Concavity in a coupling for Rydberg atoms with blockade on a graph of eight sites and 16 bonds

The bonds ⟨ij⟩ are 1–2, 1–3, 1–4, 2–3, 2–5, 2–6, 2–7, 3–4, 3–6, 3–8, 4–5, 4–7, 4–8, 5–7, 6–7, 7–8. Each atom is 0 or 1 (excited, at energy δ), and bonded atoms are never both excited. Each allowed flip has amplitude −g. Bound the lowest eigenvalue E(δ) over the whole range given, and at its midpoint the ground-state mean O of dH/dδ, which is the number of excited sites.
  (a) g = 2 on sites 1, 5, 6, 8 and 1 elsewhere; −9 ≤ δ ≤ −3
  (b) g = 1; −4 ≤ δ ≤ 0
  (c) g = 3; −3 ≤ δ ≤ −1

Bounds are rounded outwards (lower ones down, upper ones up). Percentages come from the rounded numbers as printed.

(a) No off-diagonal element is positive, so by Perron–Frobenius some ground state is nonnegative and has every symmetry. Up to the site permutations (1 6 5 8)(2 7 4 3) and (1 5)(3 7), the amplitudes (with their weights) are ψ₁ on 00000000 (1), ψ₂ on 10000000 (4), ψ₃ on 01000000 (4), ψ₄ on 10001000 (2), ψ₅ on 10000100 (4), ψ₆ on 10000010 (4), ψ₇ on 01010000 (2), ψ₈ on 10001100 (4), ψ₉ on 10001101 (1). The weight w counts the configurations that share an amplitude. H is symmetric for the squared norm Σ wψ², and ⟨H⟩ = Σ wψ(Hψ)/Σ wψ². On the amplitudes, H acts as
  (Hψ)₁ = −8ψ₂ − 4ψ₃
  (Hψ)₂ = −2ψ₁ + δψ₂ − 2ψ₄ − 4ψ₅ − ψ₆
  (Hψ)₃ = −ψ₁ + δψ₃ − 2ψ₆ − ψ₇
  (Hψ)₄ = −4ψ₂ + 2δψ₄ − 4ψ₈
  (Hψ)₅ = −4ψ₂ + 2δψ₅ − 4ψ₈
  (Hψ)₆ = −ψ₂ − 2ψ₃ + 2δψ₆
  (Hψ)₇ = −2ψ₃ + 2δψ₇
  (Hψ)₈ = −2ψ₄ − 4ψ₅ + 3δψ₈ − 2ψ₉
  (Hψ)₉ = −8ψ₈ + 4δψ₉

For any positive ψ, the lowest level is a weighted average of the entry-by-entry ratios Hψ/ψ, as the overlap of ψ with that nonnegative ground state shows. So the least ratio is a lower bound (Barta). Barta's bound at the two ends:
  at δ = −9, ψ = (1, 1, 1, 3, 3, 1, 1, 13, 60) gives Hψ = (−12, −30, −13, −110, −110, −21, −20, −489, −2264) and E ≥ −566/15 ≥ −37.74
  at δ = −3, ψ = (5, 8, 1, 15, 15, 1, 1, 29, 57) gives Hψ = (−68, −125, −11, −238, −238, −16, −8, −465, −916) and E ≥ −916/57 ≥ −16.08
A minimum of linear functions is concave, so in between E lies above the chord through these bounds: E ≥ −5.25 + 3.61δ.

The trial state (0, 0, 0, 1, 1, 0, 0, 4, 13) gives
  E ≤ [−32 − 64 − 512 − 416 + (4 + 8 + 192 + 676)δ]/(2 + 4 + 64 + 169) = (−1024 + 880δ)/239,
so −26.910 ≤ E(−6) ≤ −26.37. The midpoint's ground state is a trial state at both ends, so E(midpoint ± s) ≤ E(midpoint) ± sO. Thus (−16.08 + 26.37)/3 ≤ O ≤ (−26.37 + 37.74)/3, or 3.430 ≤ O ≤ 3.790. Numerically (uncertified) E(−6) ≈ −26.422 and O ≈ 3.664, so the range is 9.8% of |O|.

(b) Now
  (Hψ)₁ = −4ψ₂ − 4ψ₃
  (Hψ)₂ = −ψ₁ + δψ₂ − ψ₄ − 2ψ₅ − ψ₆
  (Hψ)₃ = −ψ₁ + δψ₃ − ψ₆ − ψ₇
  (Hψ)₄ = −2ψ₂ + 2δψ₄ − 2ψ₈
  (Hψ)₅ = −2ψ₂ + 2δψ₅ − 2ψ₈
  (Hψ)₆ = −ψ₂ − ψ₃ + 2δψ₆
  (Hψ)₇ = −2ψ₃ + 2δψ₇
  (Hψ)₈ = −ψ₄ − 2ψ₅ + 3δψ₈ − ψ₉
  (Hψ)₉ = −4ψ₈ + 4δψ₉

Barta's bound at the two ends:
  at δ = −4, ψ = (1, 1, 1, 3, 3, 1, 1, 12, 50) gives Hψ = (−8, −15, −7, −50, −50, −10, −10, −203, −848) and E ≥ −16.96
  at δ = 0, ψ = (60, 43, 20, 36, 36, 15, 10, 33, 32) gives Hψ = (−252, −183, −85, −152, −152, −63, −40, −140, −132) and E ≥ −183/43 ≥ −4.26
The chord gives E ≥ −4.26 + 3.175δ.

The trial state (0, 1, 0, 2, 2, 0, 0, 5, 12) gives
  E ≤ [−24 − 48 − 96 − 360 − 240 + (4 + 16 + 32 + 300 + 576)δ]/(4 + 8 + 16 + 100 + 144) = (−768 + 928δ)/272,
so −10.610 ≤ E(−2) ≤ −9.64. The ends then give (−4.26 + 9.64)/2 ≤ O ≤ (−9.64 + 16.96)/2, or 2.690 ≤ O ≤ 3.660. Numerically E(−2) ≈ −9.659 and O ≈ 3.409, so the range is 28% of |O|.

(c) Now
  (Hψ)₁ = −12ψ₂ − 12ψ₃
  (Hψ)₂ = −3ψ₁ + δψ₂ − 3ψ₄ − 6ψ₅ − 3ψ₆
  (Hψ)₃ = −3ψ₁ + δψ₃ − 3ψ₆ − 3ψ₇
  (Hψ)₄ = −6ψ₂ + 2δψ₄ − 6ψ₈
  (Hψ)₅ = −6ψ₂ + 2δψ₅ − 6ψ₈
  (Hψ)₆ = −3ψ₂ − 3ψ₃ + 2δψ₆
  (Hψ)₇ = −6ψ₃ + 2δψ₇
  (Hψ)₈ = −3ψ₄ − 6ψ₅ + 3δψ₈ − 3ψ₉
  (Hψ)₉ = −12ψ₈ + 4δψ₉

Barta's bound at the two ends:
  at δ = −3, ψ = (10, 13, 3, 19, 19, 4, 2, 30, 48) gives Hψ = (−192, −252, −57, −372, −372, −72, −30, −585, −936) and E ≥ −372/19 ≥ −19.58
  at δ = −1, ψ = (46, 40, 15, 40, 40, 14, 8, 44, 50) gives Hψ = (−660, −580, −219, −584, −584, −193, −106, −642, −728) and E ≥ −73/5 = −14.6
The chord gives E ≥ −12.11 + 2.49δ.

The trial state (6, 7, 2, 8, 8, 2, 1, 11, 15) gives
  E ≤ [−648 − 2688 − 216 − 1728 − 3456 − 216 − 24 − 5148 − 1980 + (196 + 16 + 256 + 512 + 32 + 4 + 1452 + 900)δ]/(36 + 196 + 16 + 128 + 256 + 16 + 2 + 484 + 225) = (−16104 + 3368δ)/1359,
so −17.090 ≤ E(−2) ≤ −16.8. The ends then give (−14.6 + 16.8) ≤ O ≤ (−16.8 + 19.58), or 2.200 ≤ O ≤ 2.780. Numerically E(−2) ≈ −16.823 and O ≈ 2.496, so the range is 23% of |O|.